The vorticity at which a superconducting ring nucleates in a non-uniform field

The linearized Ginzburg–Landau operator H = (−i∇ − A)² acts on the continuum ring 1/2 < r < 1, with ∂ψ/∂r = 0 at r = 1/2 and ∂ψ/∂r = 0 at r = 1. The field is B = −4 + 12r², in the hole too, so A_φ = −2r + 3r³. Which angular factor e^(imφ) has the lowest level E, and what is E?

Bounds are rounded outwards (lower ones down, upper ones up). Gaps come from the printed numbers.

The enclosed flux is Φ = −2r² + 3r⁴ quanta, and sector m has the potential (m − Φ)²/r². Since −1/3 ≤ Φ ≤ 1, any m < −1 or m > 1 has a higher potential everywhere than the nearer of those two, and can't be lowest. Put r = 1/2 + ½x and call the radial function f(x). For f > 0 obeying the boundary conditions, a sector's lowest level lies within the range of Hf/f (Barta). When its numerator and denominator are expanded in x^j(1 − x)^(n − j), with n the larger degree, Hf/f is a weighted mean of the ratios of their coefficients. Numerical solutions suggest separating the sectors at 1.2.

m = 0: Hf = [−(256 + 256x)f″ − 256f′ + (25 + 15x − 99x² − 101x³ + 75x⁴ + 141x⁵ + 63x⁶ + 9x⁷)f]/(64 + 64x), with f′(1) = 0 and f′(0) = 0.
  f = 1, f′ = 0,
  Hf/f = (25 + 15x − 99x² − 101x³ + 75x⁴ + 141x⁵ + 63x⁶ + 9x⁷)/(64 + 64x).
The ratios are 25/64 ≈ 0.39, 190/512 ≈ 0.37, 516/1728 ≈ 0.30, 504/3200 ≈ 0.16, −144/3520 ≈ −0.04, −480/2304 ≈ −0.21, −64/832 ≈ −0.08, 128/128 ≈ 1.00, all below 1.2.

m = −1: Hf = [−(256 + 512x + 256x²)f″ − (256 + 256x)f′ + (121 − 88x + 236x² + 184x³ + 70x⁴ + 216x⁵ + 204x⁶ + 72x⁷ + 9x⁸)f]/(64 + 128x + 64x²).
  f = 17 − x² − 2x³ + 2x⁴, f′ = −2x − 6x² + 8x³,
  Hf/f = (2569 + 3112x + 6451x² − 6754x³ − 6820x⁴ + 2840x⁵ + 3502x⁶ + 1236x⁷ − 343x⁸ − 48x⁹ + 255x¹⁰ + 126x¹¹ + 18x¹²)/(1088 + 2176x + 1024x² − 256x³ − 192x⁴ + 128x⁵ + 128x⁶).
The ratios are 2569/1088 ≈ 2.36, 33940/15232 ≈ 2.23, 210237/96768 ≈ 2.17, 794096/369024 ≈ 2.15, 2007824/941184 ≈ 2.13, 3540864/1692032 ≈ 2.09, 4431296/2199808 ≈ 2.01, 3947008/2085504 ≈ 1.89, 2482688/1432384 ≈ 1.73, 1083904/696064 ≈ 1.56, 319488/227584 ≈ 1.40, 60416/45056 ≈ 1.34, 6144/4096 ≈ 1.50, all above 1.2.

m = 1: Hf = [−(256 + 512x + 256x²)f″ − (256 + 256x)f′ + (441 + 168x − 404x² − 584x³ − 122x⁴ + 216x⁵ + 204x⁶ + 72x⁷ + 9x⁸)f]/(64 + 128x + 64x²).
  f = 5 + 3x² − 2x³, f′ = 6x − 6x²,
  Hf/f = (669 − 696x + 3911x² + 1310x³ − 2158x⁴ + 136x⁵ + 1822x⁶ + 1252x⁷ + 225x⁸ − 192x⁹ − 117x¹⁰ − 18x¹¹)/(320 + 640x + 512x² + 256x³ − 64x⁴ − 128x⁵).
The ratios are 669/320 ≈ 2.09, 6663/4160 ≈ 1.60, 33746/24512 ≈ 1.38, 115574/86464 ≈ 1.34, 286368/202816 ≈ 1.41, 513152/331840 ≈ 1.55, 657152/385856 ≈ 1.70, 595968/318272 ≈ 1.87, 379392/182144 ≈ 2.08, 165888/68736 ≈ 2.41, 46080/15360 ≈ 3.00, 6144/1536 ≈ 4.00, all above 1.2.

So the ground state has m = 0. Polynomials fitted to flatten Hf/f about the numerical energies, checked exactly, for it and for m = −1, which lies about 1.59 higher:
degree | E ≥ | E ≤ | m = −1 level ≥ | ≤ | E's gap/splitting | seconds
3 | −0.03 | 0.87 | 1.3 | 3.0 | 0.57 | 0.01
4 | 0.07 | 0.43 | 1.74 | 1.93 | 0.23 | 0.01
6 | 0.2359 | 0.2402 | 1.8229 | 1.8317 | 0.0027 | 0.02
8 | 0.23796 | 0.23810 | 1.82689 | 1.82736 | 8.8e-5 | 0.03
11 | 0.23802677 | 0.23802771 | 1.8271170 | 1.8271242 | 5.9e-7 | 0.04

The candidate sectors' lowest levels are about 1.827 (m = −1), 0.238 (m = 0) and 2.242 (m = 1).

The lowest sector as B is scaled:
factor | m | lower | upper
0.3 | 0 | 0.0214 | 0.0215
0.55 | 0 | 0.0720 | 0.0721
0.85 | 0 | 0.1720 | 0.1721
1 | 0 | 0.2380 | 0.2381
1.1 | 0 | 0.2879 | 0.2880